Testing a 2-RDM bound against second-order perturbation theory: 4 electrons in 5 orbitals of the molecule C=BCN=CC

The molecule C₄H₈BN (SMILES C=BCN=CC, with its heavy atoms numbered from the left). Bond lengths in Å: C1–B 1.38; B–C3 1.55. We keep 4 electrons in 5 localized RHF/6-31G orbitals, and freeze the other 40. Filled in the mean field: 1 = σ(B–C3), 2 = π(C1–B). Empty: 3 = p(B), 4 = π*(C1–B), 5 = σ*(B–C3).

H = Σ h_pq E_pq + ½ Σ (pq|rs)(E_pq E_rs − δ_qr E_ps), where E_pq = a_p†a_q + b_p†b_q, and a and b annihilate up and down electrons. Our bounds are for this finite model, defined by these rounded integrals, with h_pq = h_qp, (pq|rs) = (qp|rs) = (rs|pq) and all others zero. All energies are in millihartree.
h11 = −1936, h22 = −1319, h33 = −1293, h44 = −1119, h55 = −997, h12 = −3, h13 = 1, h14 = 2, h15 = −60, h24 = 124, h25 = 3, h34 = −1, h45 = 7
(11|11) = 657, (11|22) = 291, (11|33) = 422, (11|44) = 359, (11|55) = 602, (22|22) = 430, (22|33) = 355, (22|44) = 423, (22|55) = 299, (33|33) = 486, (33|44) = 397, (33|55) = 426, (44|44) = 452, (44|55) = 365, (55|55) = 594
(12|12) = 11, (13|13) = 33, (14|14) = 25, (15|15) = 135, (23|23) = 10, (24|24) = 118, (25|25) = 10, (34|34) = 17, (35|35) = 38, (45|45) = 27
(11|12) = 2, (11|13) = −1, (11|14) = −1, (11|15) = −36, (11|24) = −93, (11|25) = −1, (22|12) = −1, (22|14) = −1, (22|15) = 53, (22|24) = 45, (22|25) = −1, (22|45) = 1, (33|13) = 1, (33|14) = −1, (33|15) = 77, (33|24) = −64, (33|25) = −1, (33|35) = 1, (44|14) = −2, (44|15) = 66, (44|24) = 8, (55|12) = 1, (55|13) = −1, (55|14) = −1, (55|15) = −36, (55|24) = −89, (55|25) = −1, (55|35) = 1
(12|14) = −16, (12|24) = −1, (12|25) = 10, (12|45) = −17, (13|34) = −1, (13|35) = 33, (14|15) = −1, (14|24) = 1, (14|25) = −15, (14|45) = 25, (15|24) = −22, (23|34) = −11, (24|35) = −1, (24|45) = 1, (25|45) = −16

To see why a bound on the energy E of the lowest singlet is loose, we weaken the correlation. Let F = Σ ε_p n_p, where ε is the diagonal of the Fock matrix, and replace H by F + λ(H − F). Does the bound get the energy right to second order in λ, and which conditions make it do so? The variational 2-RDM (two-electron reduced density matrix) lower bound, or bootstrap, is a semidefinite program. Its unknowns are the one- and two-body moments (expectation values), and it minimizes ⟨H⟩ under conditions that the true state meets. The moments that it finds, the minimizer, need not be those of any state. They can be taken real, and averaged over spin rotations. We start with the sum rules ⟨N⟩ = 4, ⟨E_pq N⟩ = 4⟨E_pq⟩ and ⟨S²⟩ = 0, and with ⟨O†O⟩ ≥ 0 for every O that removes two electrons (the P condition), adds two (Q) or moves one (G). At each step we try further conditions, shortlist them by their results, and from that list keep the cheapest that gains at least nine tenths as much as the best, as λ → 0 when we aim at weak coupling and otherwise at λ = 1.

For orbital 1, say, α1 = a1†a1, β1 = b1†b1, α1′ = 1 − α1, n1 = E11, m1 = 2 − n1, S1 is its spin, and z1, s1 and d1 project on zero, single and double occupation. A configuration lists the number of electrons in each orbital. The upper bound comes from a trial state, here the lowest singlet eigenvector, at −4313.621. Its main configurations, with their weights rounded down, are 22000 96.3%, 20020 2.8%, 02002 0.50%, 11011 0.12%, 02200 0.04%, 21010 0.03%. Numbers are computed in floating point unless they are called proved. Proved bounds are rounded outwards. Unproved energies and gains can be off by 1 in their last digit, as we round them so that they add up. Working uses the printed numbers, an expectation value given without working uses the unrounded moments, and a 0 may be a small number rounded.

The ε_p = h_pp + Σ_i [2(pp|ii) − (pi|pi)], summed over filled i, are −708, −318, 218, 302 and 660. The mean-field determinant has ⟨H⟩ = −4281.
Second-order perturbation theory lowers the energy by λ² times the sum over excitations of a squared matrix element divided by the rise in F. That is 118²/1240 ≈ 11.23 for 22→44, 135²/2736 ≈ 6.66 for 11→55, 4(15² − (−15)·(−22) + 22²)/1988 ≈ 0.76 for 12→45, 33²/1852 ≈ 0.59 for 11→33, 25²/2020 ≈ 0.31 for 11→44, 10²/1072 ≈ 0.09 for 22→33, 10²/1956 ≈ 0.05 for 22→55 and 0.01 for the rest, which add up to 19.70.

At λ = 1, ½ and ¼, the lowest singlet's energy less the determinant's, divided by λ², is −32.621, −24.511 and −21.832. The gaps that P, Q and G leave, divided by λ², are 1.604, 1.017 and 0.836. Their limit as λ → 0 comes from another semidefinite program, for the first- and second-order changes in the moments, and is 0.723. It isn't zero, so P, Q and G get even the second-order energy wrong.

Step 1. We aim at weak coupling, and look at λ = ¼, with the lowest eigenvector there as the trial state. We show a few of the moments, rounded, in units of 10⁻⁶. We mostly pick ones that differ a lot from the trial state's, or that a test below depends on.
moment | meaning | trial state | minimizer
z1 | σ(B–C3) empty | 211 | 234
m1m2 | holes in σ(B–C3) times holes in π(C1–B) | 30 | 165
m1n3 | holes in σ(B–C3) times electrons in p(B) | 87 | 97
m1n5 | holes in σ(B–C3) times electrons in σ*(B–C3) | 747 | 851
n4n5 | electrons in π*(C1–B) times electrons in σ*(B–C3) | 30 | 158
E51² | a pair from σ(B–C3) to σ*(B–C3) | −26784 | −28391
E21E54 | electrons from σ(B–C3) to π(C1–B) and from π*(C1–B) to σ*(B–C3) | 422 | 556
Against the trial state, the minimizer changes the terms of H that move no electrons by +0.053. Among the others, it saves most on moving a pair from σ(B–C3) to σ*(B–C3) (−0.054), then a pair from π(C1–B) to π*(C1–B) (−0.030), then two electrons from σ(B–C3) and π(C1–B) to π*(C1–B) and σ*(B–C3) (−0.020).
With K = n3 + n4 + n5 electrons excited, ⟨K(K − 1)⟩/⟨K⟩ would be 1 for double excitations alone. It is 1.00 in the trial state and 1.15 in the minimizer, whose excitations come in larger bunches.

To leading order, a double excitation's probability is the square of its amplitude, the moment that moves two electrons from given filled to given empty spin orbitals. So the sum of those squares, divided by half the number of excited electrons, should be at most 1 to that order. It is 0.999 in the trial state and 1.031 in the minimizer, which gets more amplitude than it pays for in excited electrons.

To find the numbered tests, we scan thousands of simple inequalities at the minimizer, and pick a few that it breaks, favouring short ones with a large estimated gain.

(1) X = α3 + α5 + β5 − β1′ takes integer values, so X(X − 1) ≥ 0.
⟨½X(X − 1)⟩ = ⟨β1′ − β1′α3 − β1′α5 − β1′β5 + α3α5 + α3β5 + α5β5⟩ = 236 − 25 − 213 − 213 + 2 + 2 + 203 = −8, which is impossible. The trial state gives 11.2.

Erdahl's T2 condition is ⟨O†O + OO†⟩ ≥ 0 for any sum O of products of a creator followed by two annihilators. The three-body terms cancel.
(2) This tests the amplitude for moving two electrons from σ(B–C3) and π*(C1–B) to π(C1–B) and σ*(B–C3) with the T2 operators u = b1†a1a5, v = b1†a2a4 and w = b2†a1a4, writing (u,v) for ⟨u†v + vu†⟩.
(u,u) = ⟨α1β1′α5 + α1′β1α5′⟩ = ⟨α1′ − α1′β1′ − α1′α5 + β1′α5⟩ = 236 − 234 − 213 + 213 = 2
(v,v) = ⟨β1′α2α4 + β1α2′α4′⟩ = ⟨α2′ − β1′α2′ + β1′α4 − α2′α4⟩ = 767 − 43 + 40 − 760 = 4
(w,w) = ⟨α1β2′α4 + α1′β2α4′⟩ = ⟨α1′ − α1′β2′ − α1′α4 + β2′α4⟩ = 236 − 43 − 39 + 759 = 913
(u,v) = ⟨a1†a5†a4a2⟩ = 0
(u,w) = ⟨−a5†b2†b1a4⟩ = −138
(v,w) = ⟨−a2†b2†b1a1⟩ = −110
For O = 7u + 4v + w, (O,O) = 49(2) + 16(4) + 913 + 56(0) + 14(−138) + 8(−110) = −1737, which is impossible. The trial state gives 81.

T1 is like T2, but for products of three annihilators. T2′ extends T2 by letting each of its two squares add its own single annihilators, on any of the same orbitals, to O. Braces limit O to some orbitals. Three sets in braces give the orbitals for each of O's three factors. Doublet or quartet limits O to that spin. We can ask that a few orbitals have a positive reduced density matrix, with only the electron numbers and spins that the other orbitals can complete. Its higher moments are new unknowns, shared with any other condition on those orbitals.
A condition's cost is its number of Lagrange multipliers: one for an equation or inequality, and r(r + 1)/2 for each spin block with r rows, which makes 1000 for P, Q and G.
Several candidates are chosen in advance, with each factor on all the filled or all the empty orbitals. They include two blocks of T2′ that we already expect, together, to get the second order right. To search for good orbitals for another condition, we estimate the gains of many choices at the λ that we look at, solve with up to three of the most promising, and list the best at that λ. Other candidates may just take the orbitals of a numbered test. In all we solve with 18 conditions, and list 13.
condition | cost | gap/λ² at 1 | at ½ | at ¼ | as λ → 0
density matrix of {1,3,5} | 91 | 1.378 | 0.958 | 0.815 | 0.708
T2 on {1,2}†{1,2}{4,5} | 172 | 0.609 | 0.137 | 0.051 | 0.029
T1 on {1,2}{3,4,5}{3,4,5} | 192 | 1.126 | 0.620 | 0.496 | 0.448
T2 on {1,2}†{3,4,5}{3,4,5} | 192 | 1.604 | 1.017 | 0.836 | 0.723
T1 on {1,2,4,5} | 220 | 0.622 | 0.291 | 0.221 | 0.183
T2′ on {3,4,5}†{1,2}{1,2} | 259 | 1.025 | 0.462 | 0.299 | 0.181
T2′ on {4,5}†{1,2}{4,5} | 336 | 1.078 | 0.468 | 0.306 | 0.232
T2 on {1,2}†{1,2}{3,4,5} | 378 | 0.608 | 0.137 | 0.051 | 0.029
T2 on {1,4,5}†{1,2}{4,5} | 378 | 0.620 | 0.221 | 0.133 | 0.088
T2 on {2,4,5} | 423 | 1.483 | 0.923 | 0.761 | 0.640
T2′ on {1,2}†{3,4,5}{3,4,5} | 427 | 0.781 | 0.333 | 0.212 | 0.139
T2′ on {1,2}†{3,4,5}{3,4,5} plus T2′ on {3,4,5}†{1,2}{1,2} | 686 | 0.635 | 0.198 | 0.082 | 0.000
doublet T1 | 820 | 0.193 | 0.049 | 0.025 | 0.022
The cheapest that gets the second order right, to these digits, is T2′ on {1,2}†{3,4,5}{3,4,5} plus T2′ on {3,4,5}†{1,2}{1,2}. We keep T2 on {1,2}†{1,2}{4,5}.

Step 2. We aim at full strength, and look at λ = 1. The unit is now 10⁻⁵.
moment | meaning | trial state | minimizer
m1m2 | holes in σ(B–C3) times holes in π(C1–B) | 196 | 630
m1n4 | holes in σ(B–C3) times electrons in π*(C1–B) | 251 | 597
m1n5 | holes in σ(B–C3) times electrons in σ*(B–C3) | 2202 | 2270
S4·S5 | spin correlation of π*(C1–B) and σ*(B–C3) | −91 | −108
E51E42 | electrons from σ(B–C3) to σ*(B–C3) and from π(C1–B) to π*(C1–B) | 3034 | 4472
Against the trial state, the minimizer changes the terms of H that move no electrons by +0.95. Among the others, it saves most on moving two electrons from σ(B–C3) and π(C1–B) to π*(C1–B) and σ*(B–C3) (−0.95), then a pair from π(C1–B) to π*(C1–B) (−0.46).

(3) X = m1 − n5, or 2 less the electrons in σ(B–C3) and σ*(B–C3), takes integer values, so X² ≥ X.
⟨X⟩ = ⟨m1 − n5⟩ = 1333 − 1167 = 166
⟨X²⟩ = ⟨m1 + n5 + 2 z1 + 2 d5 − 2 m1n5⟩ = 1333 + 1167 + 2(570) + 2(519) − 2(2270) = 138
⟨½X(X − 1)⟩ = ½(138) − ½(166) = −14, which is impossible. The trial state gives 64. Mixing in 14/78 ≈ 18% of the trial state would repair it, so alone it can close at most that much of the gap.

(4) The spin of π*(C1–B) can couple to σ*(B–C3) only while that holds one electron, and S4·S5 is −¾ in a singlet and ¼ in a triplet. So S4·S5 ≥ −¾ s5.
⟨¾ s5 + S4·S5⟩ = ¾(129) + (−108) = −11.25, which is impossible. The trial state gives 0.8.

We solve with 10 conditions, and list 8.
condition | cost | gap/λ² at 1 | at ½ | at ¼ | as λ → 0
(3) alone | 1 | 0.606 | 0.137 | 0.051 | 0.029
(4) for every choice of orbitals | 20 | 0.603 | 0.135 | 0.050 | 0.029
T1 on {1,2}{1,2}{3,4,5} | 84 | 0.609 | 0.137 | 0.051 | 0.029
density matrices of {1,3,5}, {1,4,5} and {2,3,4} | 273 | 0.379 | 0.078 | 0.026 | 0.005
T2 on {1,2}†{1,2}{3,4,5} | 378 | 0.608 | 0.137 | 0.051 | 0.029
T2′ on {1,2}†{3,4,5}{3,4,5} | 427 | 0.518 | 0.108 | 0.039 | 0.018
density matrix of {1,2,4,5} | 475 | 0.009 | 0.001 | 0.000 | 0.000
T2 on {1,5}†{1,2,4}{1,4,5} | 484 | 0.236 | 0.045 | 0.017 | 0.012
The cheapest that gets the second order right, to these digits, is the density matrix of {1,2,4,5}. We keep the density matrix of {1,2,4,5}.

At λ = 1 the gap is now 0.009, and the error in the second-order energy has gone from 0.723 to 0.000. Leaving out each addition in turn would lose 0.000 and 0.600 at λ = 1. For comparison, P, Q and G would leave 0.193 with all of T1 at a cost of 875, or 0.000 with all of T2′ at a cost of 10455.

For the conditions that we kept, the Lagrange multipliers write H as a constant plus terms with nonnegative expectation values (a sum-of-squares certificate, too long to print). Rounding them and the trial state, checking in exact arithmetic and rounding the result outwards proves −4313.631 ≤ E ≤ −4313.621.
Evaluating the certificate in the trial state shows where the remaining gap is, rounded so as to add up: 0.001 in P, 0.004 in Q, 0.003 in G and 0.001 in the density matrix of {1,2,4,5}. The other condition has under 0.001.